Weighted clusters for the spin-1/2 XXZ model in a field on the body-centred tetragonal lattice, J = (1, 0.5), Δ = 0.5, h = 2

Spins 1/2 sit on the infinite body-centred tetragonal lattice (square layers, each over the squares' centres of the last). Its 3D cell has one site (A), and A(0,0,1) is A shifted by (0,0,1) cells. Each cell's six bonds form two symmetry classes:
class 1, J₁ = 1: A–A(0,0,1), A–A(1,−1,0) (in a layer, making sheets)
class 2, J₂ = 0.5: A–A(1,0,0), A–A(0,1,0), A–A(1,0,1), A–A(0,1,1) (between layers, making a connected net)
H = Σ J (SˣᵢSˣⱼ + SʸᵢSʸⱼ + Δ SᶻᵢSᶻⱼ) − h Σ Sᶻᵢ counts each bond once, with Δ = 0.5, h = 2 and ħ = 1. Bound the ground-state energy per site, e.

Bounds are rounded outwards (lower ones down, upper ones up), and a tiny safety margin can shift even round values. Gaps and percentages come from the printed numbers.

Let t₁, t₂ be the means of ⟨SˣSˣ + SʸSʸ⟩ over each class, z₁, z₂ those of ⟨SᶻSᶻ⟩ over each class and m that of ⟨Sᶻ⟩ over the sites. Then e = 2t₁ + 2t₂ + z₁ + z₂ − 2m. Let each bond take the field 0.25 |J| from each end. One bond splits by its total Sᶻ, with levels −0.625, 0.375, −0.125, 0.375 in class 1; −0.3125, 0.1875, −0.0625, 0.1875 in class 2. Term by term, e ≥ −2 × 0.625 − 4 × 0.3125 = −2.5000.

Any state bounds e from above. These repeat a unit along the given cell vectors, perhaps with commuting or disjoint gates on top, so that interval arithmetic can evaluate them on the infinite lattice.
optimized unit | repeated by | e ≤
two unentangled spins | (1,0,0) (1,−1,1) (0,1,1) | −0.75 + 10⁻⁶
two spins with 12 commuting gates exp(−iθSᶻSᶻ), one a bond, in local axes | (1,0,0) (1,−1,1) (0,1,1) | −0.7994
one 12-site cluster | (2,0,0) (1,−2,1) (0,2,2) | −0.7826
one 12-site cluster joined by three 4-site gates | (2,0,0) (1,−2,1) (0,2,2) | −0.8005

For Anderson's cluster bound, spread one cell's total couplings, 2 for t₁, 2 for t₂, 1 for z₁, 1 for z₂ and −2 for m, over the matching terms in a cluster, to make an operator W. Averaged over its symmetry copies, ⟨W⟩ = e in the ground state, so e ≥ λ for its lowest eigenvalue λ. The weights can be tuned, and other terms added with weights that cancel over equivalent places, since neither changes that average. These are six of 50 clusters tried with tuned weights, each the best trade-off of bound and simplicity in its size range, except V, picked as a weaker contrast:
I, a triangle with two of its 22 neighbours: A, A(1,0,0), A(0,1,0), A(1,0,1), A(0,1,1)
II, a triangle with four of its 22 neighbours: A, A(1,0,0), A(0,1,0), A(0,0,−1), A(0,0,1), A(1,0,1), A(0,1,1)
III, A with eight of its twelve neighbours: A, A(0,0,−1), A(1,−1,0), A(−1,1,0), A(1,0,0), A(0,1,0), A(−1,0,−1), A(0,−1,−1), A(0,0,1)
IV, a class-1 bond with ten of its 18 neighbours: A, A(0,0,1), A(0,0,−1), A(0,0,2), A(−1,0,0), A(0,−1,0), A(1,0,1), A(0,1,1), A(1,−1,0), A(−1,1,0), A(1,−1,1), A(−1,1,1)
V, a class-1 square with eight of its 26 neighbours: A, A(0,0,1), A(1,−1,1), A(1,−1,0), A(1,0,0), A(−1,0,0), A(0,1,1), A(0,−1,1), A(0,−1,−1), A(1,−2,0), A(1,0,2), A(2,−1,1)
VI, a class-1 square with ten of its 26 neighbours: A, A(0,0,1), A(1,−1,1), A(1,−1,0), A(0,−1,0), A(1,0,1), A(−1,1,0), A(1,−1,2), A(−1,0,0), A(0,1,1), A(0,−1,1), A(1,0,2), A(0,0,2), A(−1,1,1)

The table has certified lower bounds on e, with the number of free weights in brackets. The gap is from a row's best bound to the best trial state's energy, relative to that energy's magnitude, 0.8005.
cluster | sites | bonds by class | equal weights | tuned weights | added pair terms | added three-site terms | gap | seconds
I | 5 | 4+4 | −1.0458 | −1.0414 (1) | none free | none free | 30% | 0.1
II | 7 | 6+8 | −1.0301 | −0.9493 (8) | none free | −0.9435 (23) | 18% | 0.9
III | 9 | 6+12 | −1.1807 | −0.9099 (14) | −0.9077 (20) | −0.9025 (77) | 13% | 3
IV | 12 | 11+16 | −1.0181 | −0.8783 (13) | −0.8738 (21) | −0.8680 (95) | 8.4% | 33
V | 12 | 4+16 | −1.5198 | −0.9997 (1) | −0.9994 (3) | −0.9771 (7) | 22% | 6
VI | 14 | 14+24 | −0.9791 | −0.8739 (28) | −0.8669 (54) | not run | 8.3% | 57
On VI, tuned weights close 59% of the gap from −0.9791 and added pair terms 3.9%. The 9 sites of III beat the 12 of V by 0.0746.

Number the sites of II from 1 to 7. Each row's terms share its weight evenly.
for | terms | equal weight | mean in a ground state of that W | tuned weight
t₁ | 1–4, 1–5 | 2/3 | −0.316 | 0.233
t₁ | 2–3, 6–7 | 2/3 | −0.245 | 1.677
t₁ | 2–6, 3–7 | 2/3 | −0.244 | 0.09
t₂ | 1–2, 1–3, 1–6, 1–7 | 1 | −0.043 | 1.008
t₂ | 2–4, 3–4, 5–6, 5–7 | 1 | 0.021 | 0.992
z₁ | 1–4, 1–5 | 1/3 | −0.166 | 0.029
z₁ | 2–3, 6–7 | 1/3 | −0.005 | −0.804
z₁ | 2–6, 3–7 | 1/3 | −0.005 | 1.775
z₂ | 1–2, 1–3, 1–6, 1–7 | 0.5 | −0.049 | 0.986
z₂ | 2–4, 3–4, 5–6, 5–7 | 0.5 | 0.083 | 0.014
m | 1 | −2/7 | −0.187 | −0.327
m | 2, 3, 6, 7 | −8/7 | 0.245 | −1.627
m | 4, 5 | −4/7 | 0.354 | −0.046
Equal weights let m be −0.187 on site 1 but 0.354 on the equivalent site 4. Tuning gives these two terms the weights −0.33 and −0.023, and both means become 0.197 in a mixture of the tuned W's lowest states. For total Sᶻ = −3/2, −1/2, 1/2, 3/2, 5/2, W's lowest levels are −0.5710, −0.9336, −0.9493, −0.9493, −0.9028, and no other sector goes below the least of them. With these rounded weights, interval Cholesky factorization proves W ≥ −0.9493, so e ≥ −0.9493.

The best lower bound is the table's entry for VI with added pair terms, whose certificate isn't printed. So −0.8669 ≤ e ≤ −0.8005, which is 0.0505 to 0.1169 below the unentangled state's −0.75. Diagonalizing 15 sites with periods (2,1,2) (2,−1,−1) (1,−2,1) gives an uncertified −0.7120, which the upper bound rules out for the infinite lattice.
uncertified mean | optimum of cluster VI | best trial state | difference × coefficient in e
t₁ | −0.2289 | −0.2125 | 0.0328
t₂ | −0.0123 | −0.0014 | 0.0218
z₁ | −0.0044 | 0.0169 | 0.0213
z₂ | 0.0287 | 0.0463 | 0.0176
m | 0.2043 | 0.2180 | −0.0274
The last column adds up to 0.0661, which differs from cluster VI's gap of 0.0664 owing to rounding.

Retuning cluster IV, without added terms, at other values of h gives these bounds, beside some of its uncertified means:
h | e ≥ | m
0.5 | −0.6961 | 0.04
1 | −0.7322 | 0.10
1.5 | −0.7931 | 0.14
2.5 | −0.9914 | 0.25
3 | −1.1313 | 0.31
4 | −1.5001 | 0.43
Used as a trial state at another h, the original ground state has energy e + (−m)(h − 2), which can't be below that row's bound. Since e ≤ −0.8005, h = 3 gives m ≤ (−1.1313 + 0.8005)/(−1) ≤ 0.331 and h = 0.5 gives m ≥ (−0.6961 + 0.8005)/1.5 ≥ 0.069.